Certified bond orders and charges of borepin in the Pariser–Parr–Pople model

The molecule is C₆H₇B, with the SMILES B1C=CC=CC=C1. Its seven heavy atoms, numbered in that order, have one π orbital each, and the seven bonds are 1–2–…–7 and 1–7. The Hamiltonian is H = −t Σ hᵢⱼ + Σ εᵢnᵢ + U Σ nᵢ↑nᵢ↓ + Σ Vᵢⱼ(nᵢ − zᵢ)(nⱼ − zⱼ), where hᵢⱼ = Σσ (c†ᵢσ cⱼσ + h.c.) hops along a bond. Here t = 2.4 eV and U = 8 eV. The site energy εᵢ is 7 eV on boron 1, and 0 elsewhere. The core charge zᵢ is 0 on atom 1, and 1 elsewhere. The geometry is idealized as flat, with bonds of 1.4 Å and regular rings. The last sum has each pair of atoms once. At r Å apart, Vᵢⱼ is the screened form U/(2√(1 + 0.6117r²)) rounded to 0.01 eV, which at the shortest distances gives 2.70 eV at 1.40 Å, 1.81 eV at 2.52 Å and 1.51 eV at 3.146 Å.

Consider the lowest state of this finite lattice model with six π electrons and total spin S = Sᶻ = 0, or the equal mixture if there are several. We bound its expectation values of 11 local operators X, such as h₂₃, n₄, n₁↑n₁↓ and S₂·S₃. A bond's order is ⟨hᵢⱼ⟩/2.

Bounds are rounded outwards (lower ones down, upper ones up, after a tiny safety margin that can shift even round values). Ratios and percentages come from the printed numbers.

The Hückel levels are −4.461, −2.993, −1.808, 1.068, 2.384, 4.325 and 8.484 eV, so six free electrons close a shell below a gap of 2.876 eV. Atom by atom, the frontier orbitals are (0.28, 0.51, 0.11, −0.43, −0.43, 0.11, 0.51) at −1.808 eV and (0, 0.52, −0.23, −0.42, 0.42, 0.23, −0.52) at 1.068 eV. A Lanczos vector of spin 0 over 1225 determinants shows that the lowest singlet has ⟨H⟩ ≤ −12.9606 eV, against −11.6345 eV for the best determinant found, a correlation energy of 1.3261 eV. So that singlet's ⟨X⟩ lies between the least and greatest values over all moments that obey its ceiling on ⟨H⟩, make ⟨A†B⟩ a positive semidefinite matrix, and have ⟨A†Z⟩ = 0 for Z = Σnᵢ − 6 and the total Sᶻ and S⁺. They are also invariant under spin rotations and the symmetry (2↔7, 3↔6, 4↔5). A and B run over 1, cᵢσ, nᵢ, nᵢ↑nᵢ↓, cᵢ↑cᵢ↓ and the spins Sᵢ and the families below, together with adjoints, spin-rotated images and i ↔ j.

level | added | moments | ⟨H⟩ ≥ | room under the ceiling | room/correlation energy | seconds for all X
1 | nᵢ↓cᵢ↑ on the 7 atoms | 122 | −14.4105 | 1.4499 | 109% | 2.2
2 | c†c and cc on all 21 pairs (the D, Q and G conditions); Sᶻᵢcⱼ↑ + S⁻ᵢcⱼ↓ on the 7 bonds | 528 | −13.1295 | 0.1689 | 13% | 26
3 | nᵢcⱼ↑ on the 7 bonds; c†ⱼ↓cᵢ↑cᵢ↓ on the 7 bonds; Sᶻᵢcₖ↑ + S⁻ᵢcₖ↓ on the 7 pairs i, k two bonds apart | 1099 | −13.0547 | 0.0941 | 7.1% | 87
4 | stationarity conditions, ⟨[H, A†B]⟩ = 0, true of any eigenstate, for A and B of the form cᵢ↑ or nᵢ↓cᵢ↑ | 1129 | −13.0543 | 0.0937 | 7.1% | 84

Each end of each interval on ⟨X⟩ has its own verified certificate.

X | free electrons | level 1 | level 2 | level 3 | level 4 | symmetry-averaged trial state
h₁₂ | 0.713 | [0.34, 1.36] | [0.74, 1.11] | [0.790, 1.066] | [0.865, 0.999] | 0.930
h₂₃ | 1.572 | [0.57, 1.80] | [1.10, 1.55] | [1.181, 1.509] | [1.246, 1.448] | 1.375
h₃₄ | 1.107 | [0.39, 1.74] | [0.83, 1.35] | [0.896, 1.283] | [0.987, 1.200] | 1.090
h₄₅ | 1.474 | [0.22, 1.89] | [0.99, 1.57] | [1.092, 1.518] | [1.166, 1.439] | 1.330
h₂₃ − h₁₂ | 0.859 | [−0.64, 1.29] | [0.05, 0.75] | [0.158, 0.677] | [0.291, 0.536] | 0.445
n₁ | 0.185 | [0.05, 0.94] | [0.24, 0.58] | [0.276, 0.523] | [0.340, 0.457] | 0.387
n₄ | 0.952 | [0.64, 1.24] | [0.853, 1.042] | [0.880, 1.019] | [0.922, 0.974] | 0.952
n₁↑n₁↓ | 0.009 | [−0.01, 0.23] | [0.000, 0.062] | [0.004, 0.051] | [0.008, 0.040] | 0.022
n₄↑n₄↓ | 0.227 | [0.00, 0.35] | [0.084, 0.201] | [0.101, 0.190] | [0.112, 0.177] | 0.148
S₁·S₂ | −0.048 | [−0.58, 0.58] | [−0.178, −0.049] | [−0.154, −0.063] | [−0.146, −0.070] | −0.101
S₂·S₃ | −0.232 | [−0.66, 0.66] | [−0.399, −0.201] | [−0.375, −0.228] | [−0.361, −0.240] | −0.304

Level 2 proves that bond 2–3 has a higher order than 1–2. Level 4 proves that the interaction lowers ⟨S₂·S₃⟩ and that atom 4 has a positive π charge. No level proves that the interaction raises ⟨n₁↑n₁↓⟩, as in the trial state. Subtracting level 4's intervals of h₂₃ and h₁₂ would give [0.247, 0.583], 1.37 times as wide as bounding the difference itself. Stationarity narrows the intervals by 16% for S₁·S₂ up to 63% for n₄.

A worse trial state raises the ceiling. At level 3 the interval for h₁₂ then grows like this:

ceiling raised by | room | interval | width/√room
0 | 0.0941 | [0.790, 1.066] | 0.90
0.09 | 0.1841 | [0.729, 1.114] | 0.90
0.3 | 0.3941 | [0.623, 1.185] | 0.90
1 | 1.0941 | [0.382, 1.309] | 0.89

From the first row to the third, the width goes as the room to the power 0.50, near the ½ expected if the least energy at fixed ⟨X⟩ is quadratic in ⟨X⟩.